A sum of squares for eight Majorana fermions with six couplings

The γᵢ are Hermitian, with γᵢγⱼ + γⱼγᵢ = 2δᵢⱼ, and act on 16 states, of both fermion parities. A string is a Hermitian product such as iγ₁γ₂, and squares to 1. Enclose the lowest eigenvalue E₀ of
  (a) H = −γ₁γ₂γ₃γ₆ + γ₂γ₃γ₄γ₆ + γ₂γ₃γ₄γ₇ + γ₂γ₅γ₇γ₈ + γ₃γ₄γ₅γ₆ + γ₄γ₅γ₇γ₈
  (b) H = γ₁γ₂γ₃γ₆ + 2γ₂γ₃γ₄γ₆ + γ₂γ₃γ₄γ₇ + 4γ₂γ₅γ₇γ₈ + 3γ₃γ₄γ₅γ₆ + 2γ₄γ₅γ₇γ₈

Bounds are rounded outwards (lower ones down, upper ones up). Unless stated otherwise, percentages come from the rounded numbers as printed.

(a) Giving each term its own lowest eigenvalue, E₀ ≥ −6. The aim is to write the energy as a constant plus squares A†A, whose means cannot be negative. Take
  A₁ = 3 + 10γ₂γ₅γ₇γ₈ + 3γ₂γ₄ + 3γ₂γ₃γ₄γ₆γ₇γ₈ − 3γ₁γ₃γ₅γ₆γ₇γ₈ − 2γ₃γ₄γ₅γ₆γ₇γ₈
    A₁†A₁ = 140 + 60γ₂γ₅γ₇γ₈ + 60γ₄γ₅γ₇γ₈ + 60γ₃γ₄γ₅γ₆ − 60γ₁γ₂γ₃γ₆ + 40γ₂γ₃γ₄γ₆ − 18γ₃γ₆γ₇γ₈ − 18γ₁γ₂γ₃γ₄γ₅γ₆γ₇γ₈ + 18γ₁γ₂γ₄γ₅
  A₂ = 3γ₄γ₅γ₇γ₈ + 3γ₂γ₃γ₅γ₈ − γ₂γ₃γ₅γ₆γ₇γ₈
    A₂†A₂ = 19 + 18γ₂γ₃γ₄γ₇ + 6γ₂γ₃γ₄γ₆
Let W = 3A₁†A₁ + 10A₂†A₂, and compare it with the energy term by term:
operator | coefficient in W | in 180H
γ₁γ₂γ₃γ₆ | 3·(−60) = −180 | −180
γ₂γ₃γ₄γ₆ | 3·40 + 10·6 = 180 | 180
γ₂γ₃γ₄γ₇ | 10·18 = 180 | 180
γ₂γ₅γ₇γ₈ | 3·60 = 180 | 180
γ₃γ₄γ₅γ₆ | 3·60 = 180 | 180
γ₄γ₅γ₇γ₈ | 3·60 = 180 | 180
γ₃γ₆γ₇γ₈ | 3·(−18) = −54 | 0
γ₁γ₂γ₃γ₄γ₅γ₆γ₇γ₈ | 3·(−18) = −54 | 0
γ₁γ₂γ₄γ₅ | 3·18 = 54 | 0
1 | 3·140 + 10·19 = 610 | 0
So 180H = W − 610 + 54γ₃γ₆γ₇γ₈ + 54γ₁γ₂γ₃γ₄γ₅γ₆γ₇γ₈ − 54γ₁γ₂γ₄γ₅. As ⟨W⟩ ≥ 0 and no string's mean exceeds 1 in size, E₀ ≥ (−610 − 54 − 54 − 54)/180 = −193/45 ≥ −4.2889.

For an upper bound, start from the state with γ₁γ₂γ₃γ₆ = 1, γ₃γ₄γ₅γ₆ = γ₂γ₃γ₄γ₇ = γ₄γ₅γ₇γ₈ = −1. With c = cos θ and s = sin θ, U = exp(iθG/2) has U†PU = cP + i·sPG if P anticommutes with G. Apply U in turn for
  G = iγ₂γ₄, c₁ = 24/25, s₁ = −7/25
  G = iγ₆γ₇, c₂ = 40/41, s₂ = −9/41
Only products of the fixed strings have nonzero means in the starting state, so ⟨γ₁γ₂γ₃γ₆⟩ = c₁c₂ = 192/205, ⟨γ₂γ₃γ₄γ₆⟩ = s₂ = −9/41, ⟨γ₂γ₃γ₄γ₇⟩ = −c₂ = −40/41, ⟨γ₂γ₅γ₇γ₈⟩ = s₁c₂ = −56/205, ⟨γ₃γ₄γ₅γ₆⟩ = ⟨γ₄γ₅γ₇γ₈⟩ = −c₁c₂ = −192/205. This gives ⟨H⟩ = −192/205 − 9/41 − 40/41 − 56/205 − 192/205 − 192/205 = −877/205 ≤ −4.2780.

Hence −4.2889 ≤ E₀ ≤ −4.2780, a gap of 0.25% of the trial energy's depth below the spectrum's mean (at 0). Numerically (uncertified) E₀ ≈ −4.2807, so the lower bound has 75% of the slack. Of the unrounded lower bound's slack in the ground state, in shares rounded to add up, the squares in turn hold 34%, 66%, and the leftover terms 0%.

(b) Term by term, E₀ ≥ −13. Take
  A₁ = γ₁γ₂γ₃γ₆ + γ₁γ₄γ₆γ₇
    A₁² = 2 + 2γ₂γ₃γ₄γ₇
  A₂ = 3 + 8γ₃γ₄γ₅γ₆ − 2γ₂γ₅ − γ₁γ₂γ₄γ₅ − 2γ₃γ₆γ₇γ₈ − 4γ₂γ₃γ₄γ₆γ₇γ₈
    A₂†A₂ = 98 + 48γ₃γ₄γ₅γ₆ − 6γ₁γ₂γ₄γ₅ − 12γ₃γ₆γ₇γ₈ + 32γ₂γ₃γ₄γ₆ + 16γ₁γ₂γ₃γ₆ + 32γ₄γ₅γ₇γ₈ + 64γ₂γ₅γ₇γ₈ + 4γ₁γ₂γ₃γ₄γ₅γ₆γ₇γ₈
Let W = 8A₁² + A₂†A₂:
operator | in W | in 16H
γ₁γ₂γ₃γ₆ | 16 | 16
γ₂γ₃γ₄γ₆ | 32 | 32
γ₂γ₃γ₄γ₇ | 8·2 = 16 | 16
γ₂γ₅γ₇γ₈ | 64 | 64
γ₃γ₄γ₅γ₆ | 48 | 48
γ₄γ₅γ₇γ₈ | 32 | 32
γ₁γ₂γ₄γ₅ | −6 | 0
γ₃γ₆γ₇γ₈ | −12 | 0
γ₁γ₂γ₃γ₄γ₅γ₆γ₇γ₈ | 4 | 0
1 | 8·2 + 98 = 114 | 0
So 16H = W − 114 + 6γ₁γ₂γ₄γ₅ + 12γ₃γ₆γ₇γ₈ − 4γ₁γ₂γ₃γ₄γ₅γ₆γ₇γ₈. Thus E₀ ≥ (−114 − 6 − 12 − 4)/16 = −17/2 = −8.5.

For an upper bound, start from the state with γ₁γ₂γ₃γ₆ = γ₃γ₄γ₅γ₆ = γ₂γ₃γ₄γ₇ = γ₄γ₅γ₇γ₈ = −1. Apply U in turn for
  G = iγ₂γ₄, c₁ = 4/5, s₁ = −3/5
  G = iγ₆γ₇, c₂ = 40/41, s₂ = −9/41
Then ⟨γ₁γ₂γ₃γ₆⟩ = ⟨γ₃γ₄γ₅γ₆⟩ = ⟨γ₄γ₅γ₇γ₈⟩ = −c₁c₂ = −32/41, ⟨γ₂γ₃γ₄γ₆⟩ = s₂ = −9/41, ⟨γ₂γ₃γ₄γ₇⟩ = −c₂ = −40/41, ⟨γ₂γ₅γ₇γ₈⟩ = s₁c₂ = −24/41. This gives ⟨H⟩ = −32/41 + 2·(−9/41) − 40/41 + 4·(−24/41) + 3·(−32/41) + 2·(−32/41) = −346/41 ≤ −8.4390.

Hence −8.5 ≤ E₀ ≤ −8.4390, a gap of 0.72% of the trial energy's depth below the spectrum's mean (at 0). Numerically E₀ ≈ −8.4512, so the lower bound has 80% of the slack. The squares hold 58%, 42%, and the leftover terms 0%.